Seven quantum particles joined as a network of 13 bonds: bounds from springs

Seven distinguishable particles of mass 1, except that number 6 has mass 10, move in the three-dimensional continuum at zero total momentum. They are bonded along 12, 13, 14, 15, 23, 24, 25, 34, 35, 45, 46, 56, 57, and H = Σpᵢ²/2mᵢ + Σ_bonds v(r), with ħ = 1. Bound the ground-state energy E for v = ln r and v = r.

Bounds are rounded outwards (lower ones down, upper ones up), and the constants in their formulas in the safe direction. Percentages come from the printed numbers.

If the kinetic energy is at least Σap², with each p conjugate to its bond, then E is at least the sum of the lowest levels e(a) of ap² + v. The naive split divides each particle's 1/2m equally among its bonds. Any springs kr²/2 on the bonds give a split that wastes nothing: if their ground state has ⟨r²⟩ = (3/2)D on a bond, then a = kD²/2 and p = Σₗ⟨rₗ·r⟩pₗ/⟨r²⟩ (optimized Hall–Post). In the tables D, a and e are rounded down in turn, and sums count each bond of a row. For k = 1 the normal modes' z = ω² solve (z − 5)²(10z⁴ − 142z³ + 596z² − 665z + 192) = 0, and are 0.454, 1.06, 5, 5, 5.78, 6.90, so Σω = ΣD ≈ 11.21.
bonds | naive a | D | a
12, 13, 23 | 1/8 + 1/8 = 1/4 | 0.89442 | 0.39999
14, 24, 34 | 1/8 + 1/10 = 9/40 | 0.86310 | 0.37247
15, 25, 35 | 1/8 + 1/12 = 5/24 | 0.84884 | 0.36026
45 | 1/10 + 1/12 = 11/60 | 0.80074 | 0.32059
46 | 1/10 + 1/40 = 1/8 | 0.67293 | 0.22641
56 | 1/12 + 1/40 = 13/120 | 0.64758 | 0.20967
57 | 1/12 + 1/2 = 7/12 | 1.26695 | 0.80258

For v = ln r, scaling gives e(a) ≥ 1.04433 + (ln a)/2. The best springs obey k ∝ 1/D, solved by iteration (0.06 s) and rounded.
bond | naive e | e at k = 1 | tuned k | D | a | e
12 (×3) | 0.3511 | 0.5861 | 0.63 | 1.1111 | 0.3888 | 0.5719
14 (×3) | 0.2985 | 0.5505 | 0.67 | 1.0428 | 0.3642 | 0.5393
15 (×3) | 0.2600 | 0.5338 | 0.68 | 1.0298 | 0.3605 | 0.5341
45 | 0.1961 | 0.4755 | 0.75 | 0.9317 | 0.3255 | 0.4831
46 | 0.0046 | 0.3016 | 0.97 | 0.7213 | 0.2523 | 0.3557
56 | −0.0670 | 0.2632 | 1 | 0.7004 | 0.2452 | 0.3414
57 | 0.7748 | 0.9343 | 0.33 | 2.1191 | 0.7409 | 0.8943
Summing over bonds gives E ≥ 3.6373 (naive), 6.9858 (k = 1) and 7.0104 (tuned k). Parabolas α + 0.908 kr²/2 that touch v lie above it, so envelope theory gives Σα + (3/2)Σω ≤ −3.2870 + 13.6430 × √0.908, and E ≤ 9.7133. A Gaussian with variances sD has ⟨H⟩ ≤ 3.4108/s + 6.5 ln s + 5.0066, so E ≤ 7.3151 at s = 0.525. Write it as exp(−ρ²/4s). Any function of this hyperradius ρ sees at most −0.75796∇² + 13 ln ρ − 13.413 in 18 dimensions, the operator that reproduces those terms, so E ≤ 7.2552.
Thus 7.0104 ≤ E ≤ 7.2552. Relative to ⟨T⟩ = 6.5, the three splits fall short by 56%, 4.1% and 3.8%, and the envelope misses by 38%. Tuning the springs closes 9% of the gap left at k = 1.

For v = r, scaling gives e(a) ≥ 2.3381 a^(1/3). The best springs obey k ∝ 1/√D, solved by iteration (0.06 s) and rounded.
bond | naive e | e at k = 1 | tuned k | D | a | e
12 (×3) | 1.472 | 1.72271 | 0.83 | 0.97706 | 0.39617 | 1.71721
14 (×3) | 1.422 | 1.68226 | 0.85 | 0.93267 | 0.36969 | 1.67806
15 (×3) | 1.386 | 1.66367 | 0.85 | 0.91984 | 0.35959 | 1.66264
45 | 1.328 | 1.60022 | 0.89 | 0.85347 | 0.32414 | 1.60610
46 | 1.169 | 1.42504 | 0.98 | 0.69361 | 0.23573 | 1.44433
56 | 1.114 | 1.38902 | 1 | 0.66944 | 0.22407 | 1.42011
57 | 1.953 | 2.17283 | 0.66 | 1.53765 | 0.78024 | 2.15248
Summing over bonds gives E ≥ 18.404 (naive), 21.79303 (k = 1) and 21.79675 (tuned k). Parabolas α + 0.996 kr²/2 that touch v lie above it, so envelope theory gives Σα + (3/2)Σω ≤ 7.698 + 15.421 × √0.996, and E ≤ 23.089. A Gaussian with variances sD has ⟨H⟩ ≤ 3.8552/s + 20.035 √s, so E ≤ 21.860 at s = 0.529. Functions of its hyperradius see at most −0.85672∇² + 4.7884 ρ in 18 dimensions, so E ≤ 21.847.
Thus 21.79675 ≤ E ≤ 21.847. Relative to the best upper bound, the three splits fall short by 16%, 0.25% and 0.23%, and the envelope misses by 5.7%. Tuning the springs closes 7% of the gap left at k = 1.